Three lower bounds compared for a quadratic-plus-sextic potential in five dimensions

(a) A particle in five dimensions has H = −∇² + V with V = r⁶ − 2r² (ħ²/2m = 1). E₀ is its lowest energy. Bound E₀ by a solvable potential, by a factorization and by Temple's inequality.
(b) E₀ is its lowest energy with angular momentum ℓ = 1. The rest is as in (a).

Bounds are rounded outwards (lower ones down, upper ones up). Gaps, percentages and ratios of misses come from the rounded numbers as printed.

(a) The ground state has no node, so work among radial states. Here ∇²ψ = ψ″ + 4ψ′/r, with weight r⁴.

The harmonic potential V₀ = 4r² has levels eₙ = 2(4n + 5). Since
  V − V₀ + 23/4 = r⁶ − 6r² + 23/4 = r²(r² − 3/2)² + 3(r² − 11/8)² + 5/64 ≥ 0
min–max gives E₀ ≥ 10 − 23/4 = 17/4.

For real W(r), integrating ‖ψ′ + Wψ‖² by parts gives H = A†A + U, with A = d/dr + W and U = V + div W − W², where div W = W′ + 4W/r (it is enough to treat ψ that vanish near r = 0). As A†A ≥ 0, E₀ ≥ inf U, and a number lies under U if the difference can be written with no negative term. With W = br³ + ar, U = (1 − b²)r⁶ − 2abr⁴ + (−a² + 7b − 2)r² + 5a, and inf U is largest near a = 1.22 and b = 0.681. For W = 17r³/25 + 31r/25,
  div W = 119r²/25 + 31/5 and W² = 289r⁶/625 + 1054r⁴/625 + 961r²/625
  U = 336r⁶/625 − 1054r⁴/625 + 764r²/625 + 31/5
  U − 151/25 = (r² − 13/8)²(336r²/625 + 151/2500) + (1/2500)(r² − 9/8)² ≥ 0
so E₀ ≥ 151/25 = 6.04.

Let E₁ be the next level in this sector. The harmonic potential V₀ = 9r² has levels eₙ = 3(4n + 5). Since
  V − V₀ + 113/8 = r⁶ − 11r² + 113/8 = (r² − 2)²(r² + 2) + 2(r² − 7/4)² ≥ 0
min–max gives E₁ ≥ 27 − 113/8 = 103/8. If E₁ ≥ ρ, then (H − E₀)(H − ρ) ≥ 0, so a state of mean energy η < ρ and variance σ² gives Temple's bounds η − σ²/(ρ − η) ≤ E₀ ≤ η.

For ψ = φ = e^(−3r²/2), (H − 15)ψ = (r⁶ − 11r²)φ. Averaging over the normalized φ², ⟨rⁿ⁺²⟩/⟨rⁿ⟩ = (n + 5)/6, so ⟨r²⟩ = 5/6, ⟨r⁴⟩ = 35/36, ⟨r⁶⟩ = 35/24, ⟨r⁸⟩ = 385/144 and ⟨r¹²⟩ = 25025/1728. Then
  (ψ, (H − 15)ψ) = ⟨r⁶ − 11r²⟩ = 35/24 − 55/6 = −185/24
  ‖(H − 15)ψ‖² = ⟨r¹² − 22r⁸ + 121r⁴⟩ = 25025/1728 − 4235/72 + 4235/36 = 126665/1728
so η = 15 − 185/24 = 175/24 and σ² = 126665/1728 − (185/24)² = 11995/864. Thus E₀ ≥ 175/24 − (11995/864)/(103/8 − 175/24) = 5795/1206 > 4.80.

So 6.04 ≤ E₀ ≤ 7.30, a gap of 17% of the zero-point energy (7.43). Numerically (uncertified) E₀ ≈ 6.339. On the same scale the lower bounds 4.25, 6.04 and 4.80 miss it by 28%, 4.0% and 21%, and the upper by 13%. Here the factorization comes 1.539/0.299 ≈ 5.1 times closer than Temple's inequality.

(b) Writing ψ = rYf(r), with Y a spherical harmonic, makes f a radial function in 7 dimensions, with ∇²f = f″ + 6f′/r and weight r⁶.

The harmonic potential V₀ = 4r² has levels eₙ = 2(4n + 7). Since
  V − V₀ + 23/4 = r⁶ − 6r² + 23/4 = r²(r² − 3/2)² + 3(r² − 11/8)² + 5/64 ≥ 0
min–max gives E₀ ≥ 14 − 23/4 = 33/4.

For real W(r), integrating ‖f′ + Wf‖² by parts gives H = A†A + U, with A = d/dr + W and U = V + div W − W², where div W = W′ + 6W/r (it is enough to treat f that vanish near r = 0). With W = br³ + ar, U = (1 − b²)r⁶ − 2abr⁴ + (−a² + 9b − 2)r² + 7a, and inf U is largest near a = 1.49 and b = 0.656. For W = 2r³/3 + 3r/2,
  div W = 6r² + 21/2 and W² = 4r⁶/9 + 2r⁴ + 9r²/4
  U = 5r⁶/9 − 2r⁴ + 7r²/4 + 21/2
  U − 83/8 = 5r⁶/9 − 2r⁴ + 7r²/4 + 1/8 = (r² − 11/6)²(5r²/9 + 1/27) + r²/54 + 1/1944 ≥ 0
so E₀ ≥ 83/8 > 10.37.

The harmonic potential V₀ = 9r² has levels eₙ = 3(4n + 7). Since
  V − V₀ + 113/8 = r⁶ − 11r² + 113/8 = (r² − 2)²(r² + 2) + 2(r² − 7/4)² ≥ 0
min–max gives E₁ ≥ 33 − 113/8 = 151/8.

For f = φ = e^(−3r²/2), (H − 21)f = (r⁶ − 11r²)φ. Averaging over the normalized φ², ⟨rⁿ⁺²⟩/⟨rⁿ⟩ = (n + 7)/6, so ⟨r²⟩ = 7/6, ⟨r⁴⟩ = 7/4, ⟨r⁶⟩ = 77/24, ⟨r⁸⟩ = 1001/144 and ⟨r¹²⟩ = 85085/1728. Then
  (f, (H − 21)f) = ⟨r⁶ − 11r²⟩ = 77/24 − 77/6 = −77/8
  ‖(H − 21)f‖² = ⟨r¹² − 22r⁸ + 121r⁴⟩ = 85085/1728 − 11011/72 + 847/4 = 186725/1728
so η = 21 − 77/8 = 91/8 and σ² = 186725/1728 − (77/8)² = 13321/864. Thus E₀ ≥ 91/8 − (13321/864)/(151/8 − 91/8) = 60389/6480 > 9.31.

So 10.37 ≤ E₀ ≤ 11.38, a gap of 8.6% of the height above the bottom of the well (11.8). Numerically (uncertified) E₀ ≈ 10.758. On the same scale the lower bounds 8.25, 10.37 and 9.31 miss it by 21%, 3.3% and 12%, and the upper by 5.3%. Here the factorization comes 1.448/0.388 ≈ 3.7 times closer than Temple's inequality.